Rydberg blockade on an 18-site patch of the square lattice, at detuning Δ = 0.5

18 atoms sit on a square grid of spacing 1 (dots are empty):
  1  .  .  2
  3  4  5  6
  7  8  9 10
 11 12 13 14
 15 16 17 18
A radius of 2.1 blockades 64 pairs. No such pair may be doubly excited. In units of half the Rabi frequency, H = −Σ σˣᵢ − Δk on the allowed configurations, where k counts excited atoms and Δ = 0.5. Bound the lowest energy E₀.

Bounds, including those on Hψ/ψ, ⟨k⟩ and the cliques' levels, are rounded outwards (lower ones down, upper ones up). Widths come from the printed bounds.

Keeping the blockade only inside the cliques {1,3,4,7}, {2,6}, {5,8,9,10,13}, {11,12,15,16}, {14,17,18} enlarges the space, which can only lower the energy. Each clique is then a superatom whose drive grows as √size, with lowest level −(0.5 + √(0.25 + 4×5))/2 = −2.5, −(0.5 + √(0.25 + 4×4))/2 > −2.266, −(0.5 + √(0.25 + 4×3))/2 = −2 and −(0.5 + √(0.25 + 4×2))/2 > −1.687, so E₀ ≥ −2.5 − 2×2.266 − 2 − 1.687 = −10.719.

Off-diagonal elements are ≤ 0, so E₀ ≥ min Hψ/ψ for any ψ > 0 (Barta). The N(k) configurations with k excitations leave at most F(k) atoms free to be excited. Take ψ = 0.6ᵏ. Then Hψ/ψ (last column) is lowest for an excited set that leaves the most free:
k | N | such a set | its free atoms | F | −k/0.6 − 0.5k − 0.6F ≥
0 | 1 | {} | {1…18} | 18 | −10.8
1 | 18 | {1} | {2,5,6,8…18} | 14 | −10.57
2 | 89 | {1,2} | {8,9,11…18} | 10 | −10.34
3 | 142 | {1,2,15} | {8,9,13,14,18} | 5 | −9.5
4 | 63 | {1,2,8,15} | {14,18} | 2 | −9.87
5 | 6 | {1,2,8,14,15} | {} | 0 | −10.84
So this ψ gives E₀ ≥ −10.84. From above, ψ = 0.55ᵏ weights the rows by N×0.3025ᵏ ≈ 1, 5.45, 8.14, 3.93, 0.528, 0.0152. The unrounded weights give ⟨k⟩ ≥ 1.873, so E₀ ≤ −(0.5 + 2/0.55)⟨k⟩ ≤ −7.74.

Now let ψ be any function of k. Barta gives E₀ ≥ −10.03 if every ratio r(k) = ψ(k+1)/ψ(k) has F(k)r(k) ≤ 10.03 − 0.5k − k/r(k−1). Rounding each down:
  r(0) = 10.03/18 → 0.5572
  r(1) = (10.03 − 0.5 − 1/0.5572)/14 → 0.5525
  r(2) = (10.03 − 1 − 2/0.5525)/10 → 0.541
  r(3) = (10.03 − 1.5 − 3/0.541)/5 → 0.5969
  r(4) = (10.03 − 2 − 4/0.5969)/2 → 0.6643
and finally 10.03 − 2.5 − 5/0.6643 ≈ 0.0033 ≥ 0. This is a tridiagonal eigenproblem with squared off-diagonals (k+1)F(k) = 18, 28, 30, 20, 10. Rayleigh's upper bound replaces F(k) by its mean (k+1)N(k+1)/N(k), giving 18, 2²×89/18 ≈ 19.8, 3²×142/89 ≈ 14.4, 4²×63/142 ≈ 7.10, 5²×6/63 ≈ 2.38.

Or each excited atom brings its own factor:
atoms | neighbours | factor | true occupation ≈
1, 2 | 1: {3,4,7} | 0.71 | 0.37
15, 18 | 15: {7,11,12,16,17} | 0.77 | 0.28
3, 6 | 3: {1,4,5,7,8,11} | 0.58 | 0.09
11, 14 | 11: {3,7,8,12,13,15,16} | 0.62 | 0.10
16, 17 | 16: {8,11,12,13,15,17,18} | 0.47 | 0.05
4, 5 | 4: {1,3,5…9,12} | 0.48 | 0.05
7, 10 | 7: {1,3,4,8,9,11,12,15} | 0.47 | 0.02
8, 9 | 8: {3,4,5,7,9…13,16} | 0.57 | 0.11
12, 13 | 12: {4,7,8,9,11,13…17} | 0.31 | 0.03
Of the 319 configurations, none is worse than the first of these three:
  {2,4,13,15} excited, none free: −2 − 1/0.71 − 1/0.48 − 1/0.31 − 1/0.77 ≥ −10.017
  {1,6,8,15,18} excited, none free: −2.5 − 1/0.71 − 1/0.58 − 1/0.57 − 2/0.77 ≥ −9.985
  {1,2,8,14,15} excited, none free: −2.5 − 2/0.71 − 1/0.57 − 1/0.62 − 1/0.77 ≥ −9.983
So E₀ ≥ −10.017, against −10.84 with one factor.

Barta's and Rayleigh's bounds, each optimized separately, with parameters counted after symmetry and widths relative to the 5.6902 that driving provably gains below −2.5:
  ψ(k), from the two tridiagonal eigenvalues (5 parameters): [−10.0298, −7.8177], 39%
  a factor per excited atom (9 parameters): [−9.9668, −8.1358], 32%
  × a function of k (13 parameters): [−8.9095, −8.1560], 13%
  × a factor per free atom (21 parameters): [−8.3776, −8.1863], 3.4%
  × pair factors at distance 2 in the blockade graph (55 parameters, 0.1 s): [−8.2699, −8.1880], 1.4%
  eigenvector (all 319 configurations): [−8.1903, −8.1902]

Elsewhere ψ(k) gives [−3.73, −3.32] at Δ = −4, [−8.87, −6.96] at Δ = 0, [−14.48, −11.72] at Δ = 2 and [−100.50, −100.11] at Δ = 20. For large Δ the ends approach −5Δ − 10/Δ and −5Δ − 2.38/Δ.